Free energy of the Ashkin–Teller model on the triangular lattice

The infinite triangular lattice has a site at each integer (x,y). Bonds join sites that differ by (1,0), (0,1) or (1,−1). Each site has an arrow at 0, 1, 2 or 3 right angles. δᵢⱼ is 1 for parallel arrows, oᵢⱼ is 1 for opposite ones, and both are otherwise 0. The Boltzmann weight has a factor (5/4)^δᵢⱼ · (3/2)^oᵢⱼ for each bond. Z sums these weights on a box of N sites with free boundaries. Bound p = lim (ln Z)/N, which is −βf per site.

Bounds are rounded outwards (lower ones down, upper ones up). Gaps and percentages come from the printed numbers.

The best product state found is uniform. By Gibbs–Bogoliubov, p is at least any state's entropy plus its mean log weight, here ln 4 + (3/4) ln(5/4) + (3/4) ln(3/2), so p ≥ 1.8577.

Order the sites by y, then x, and write the weight as a product of one factor W per site, which depends on that site and on a few earlier ones, its shield. Summing over the last site turns its W into a number R(shield), and so on backwards, so each site multiplies Z by between min R and max R. Moving a positive factor from some sites in one W to their translates in another leaves p unchanged, and can make R more even. Site 0 is the origin, and its shield is the first k of 1, 2, … = (−1,0), (1,−1), (0,−1), (2,−1), (3,−1), (−2,0), (4,−1), (−3,0). Shield states are listed up to rotations and reflections of all the spins together.

With nothing moved, only the sites that interact with site 0 matter.
W = (5/4)^(δ₀₁ + δ₀₂ + δ₀₃) · (3/2)^(o₀₁ + o₀₂ + o₀₃), so R(000) = 125/64 + 2 + 27/8 = 469/64, R(001) = R(010) = R(011) = 25/16 + 5/4 + 9/4 + 3/2 = 105/16, R(002) = R(020) = R(022) = 75/32 + 2 + 45/16 = 229/32, R(012) = R(013) = R(021) = 2×15/8 + 5/4 + 3/2 = 13/2.
Hence 13/2 ≤ e^p ≤ 469/64, and 1.871 ≤ p ≤ 1.992.

At k = 3, move factors from 1,3 to 0,2 and 2,3 to 0,1.
W = (5/4)^(δ₀₁ + δ₀₂ + δ₀₃) · (3/2)^(o₀₁ + o₀₂ + o₀₃) · (16/15)^(δ₀₁ + δ₀₂ − δ₁₃ − δ₂₃) · (19/18)^(o₀₁ + o₀₂ − o₁₃ − o₂₃), so R(000) = 7.016, R(001) = 1.778 + 1.250 + 2.507 + 1.500 = 7.035, R(002) = 7.001, R(010) = R(011) = 1.56250 + 1.25000 + 2.22656 + 1.48438 ≈ 6.523, R(012) = R(013) = 6.533, R(020) = R(022) = 6.933, R(021) = 6.972.
Hence, rounding outwards, 6.523 ≤ e^p ≤ 7.035, and 1.875 ≤ p ≤ 1.951.

Next, arbitrary moved factors are optimized for each side separately, the lower one by a local search. The upper bound is then the Markov entropy decomposition, which replaces the entropy per site by that of a site given its shield. Gaps are relative to Δ = p − 1.8578, the gain over uniformly random states, which is 0.0541 at the midpoint of the best bounds.
k | shield states | p ≥ | p ≤ | gap/Δ | time
3 | 10 | 1.876 | 1.949 | 135% | 0.04 s
4 | 36 | 1.904 | 1.920 | 30% | 0.06 s
5 | 136 | 1.906 | 1.919 | 24% | 0.08 s
6 | 528 | 1.9099 | 1.9137 | 7.0% | 0.2 s
7 | 2,080 | 1.9105 | 1.9133 | 5.2% | 0.9 s
8 | 8,256 | 1.9113 | 1.9124 | 2.0% | 19 s

Adding (2,−1) at k = 4 divides the gap by 4.6, while adding (3,−1) at k = 5 removes 19% of it. The Bethe approximation, 1.9018, lies 18% of Δ below the best lower bound. At k = 6, the upper bound is 1.992 with nothing moved, no better with one-site factors, 1.9146 with pairs, 1.9139 with triples and 1.9137 with four-site factors, as with all factors.

The local distribution that attains the k = 8 upper bound has, uncertified, ⟨δᵢⱼ⟩ = 0.284 and ⟨oᵢⱼ⟩ = 0.334, against 0.250 and 0.250 in the product state. With the weight (3/2)^(oᵢⱼ) changed to w^(oᵢⱼ), the bounds on p are these.
w | product state ≥ | k = 6 ≥ | k = 6 ≤
8/7 | 1.653 | 1.66895 | 1.66920
5/4 | 1.721 | 1.74264 | 1.74331
4/3 | 1.769 | 1.7992 | 1.8005
3/2 | 1.857 | 1.9099 | 1.9137
5/3 | 1.943 | 2.0173 | 2.0258
2 | 2.145 | 2.226 | 2.249
3 | 2.726 | 2.740 | 2.886